Stark shift of fluoro(ethyl)silane at 8 kV/cm

Treat fluoro(ethyl)silane (SMILES CC[SiH2]F), with the dihedral F–Si–C–C near 60°, as a rigid rotor with principal axes a, b and c, ignoring nuclear spin and any torsion or inversion (whose tunnelling can average away a component of a real dipole). Its calculated dipole (B3LYP/def2-SVPD) is 1.49 D along the a axis and 1.23 D along the b axis. With no angular momentum about the field, a state is a function of the field's direction n = (x, y, z) in the frame (a, b, c). In GHz, with its rounded rotational constants, a coupling of 0.5034 per D·kV/cm and L = −i n×∇ on the unit sphere,

H = 9.96 L_x² + 3.54 L_y² + 2.95 L_z² − 6x − 4.95y.

Bound its lowest eigenvalue E, and how well 8 kV/cm orients the dipole. All claims are about this model, not about experiment.

Bounds, including derived ones and any figure marked "at least", are rounded outwards (lower ones down, upper ones up), and the field term's minimum is rounded down. Gaps and percentages come from the printed bounds.

The field term alone gives E ≥ −7.77834. To use the kinetic energy, take Barta's bound E ≥ min Hψ/ψ with ψ = exp(k·n). The linear part of this local energy is (6.49k_x − 6)x + (12.91k_y − 4.95)y, when k_z = 0, and the rest is −9.96(n×k)_x² − 3.54(n×k)_y² − 2.95(n×k)_z². Cancelling the linear part, with k ≈ (0.924, 0.383, 0), proves E ≥ −4.49. The better choice k = (0.6, 0.3, 0) has

Hψ/ψ ≈ −2.106x − 1.077y − 0.2655x² + 1.062xy − 1.062y² − 2.1708z².

Add 2.171(x² + y² + z² − 1), which is zero, and complete the squares:

1.905(x + 0.2787y − 0.5526)² + 0.961(y − 0.255)² + 0.0002z² − 2.8154.

Done in exact fractions, this gives E ≥ −2.816.

From above, k = (0.76, 0.35, 0) has |⟨n⟩| = coth 2|k| − 1/(2|k|) = 0.475384, with |k| = 0.836720, and energy (0.475384/0.836720)(3.245·0.76² + 6.455·0.35² − 6·0.76 − 4.95·0.35). Hence E ≤ −2.060.

For a convergent ladder, keep the spherical harmonics up to J, and within the rest replace the field term by its minimum, about −7.77834. That lowers H and leaves only shell J + 1 coupled; higher shells lie above 2.95(J + 2)(J + 3) − 7.77834. At J = 0 the coupled levels solve E = −6²/[3(−1.288 − E)] − 4.95²/[3(5.132 − E)], the rest of shell 1 lies at 5.722, and the bound is the least of all these.

J | lower | Ritz (upper) | gap/|E| | time
0 | −4.6 | 0 | 221% | 20 ms
1 | −2.14 | −1.96 | 8.7% | 5 ms
2 | −2.0789 | −2.0771 | 0.087% | 6 ms
3 | −2.0785743 | −2.0785675 | 0.00033% | 7 ms
4 | −2.0785736 | −2.0785735 | 4.8×10⁻⁶% | 9 ms

So the exponentials miss E by 35% from below and 0.89% from above, and the ladder passes them at J = 1 and J = 2. Second-order perturbation theory, −(6²/6.49 + 4.95²/12.91)/3 = −2.482, is too low by at least 0.40. Harmonic libration about the field, with quanta 6.774 and 9.773, gives half their sum less 7.77834, or 0.495, too high by at least 2.5. Taken alone, the dipole along a gives [−1.5777, −1.5776] and the dipole along b gives [−0.61273, −0.61272]; their sum is too low by at least 0.11.

E is concave in the field, and its slope against the relative field is −√(6² + 4.95²)⟨cos⟩, for the angle between dipole and field. At 7.92 and 8.08 kV/cm it is at least −2.0427 and −2.11466, against at most −2.07857 midway. So (−2.0427 + 2.07857)/0.01 ≤ √(6² + 4.95²)⟨cos⟩ ≤ (−2.07857 + 2.11466)/0.01, and for fluoro(ethyl)silane ⟨cos⟩ lies in [0.4611, 0.4640]. The last Ritz state has ⟨n⟩ = (0.436, 0.199, 0), uncertified, for a dipole along (0.771, 0.636, 0). The next eigenvalue of this H, 6.49 above E without a field, lies in [6.857661, 6.857662] by the last row's matrices, which is 8.93623 to 8.93624 above it.

Gaps and ratios use the printed bounds unless stated. Intermediate decimals and uncertified values are each rounded from full precision, but the libration estimate uses the printed ones. The comparisons with E use the table's best bounds, which are tighter than the worked exponentials'.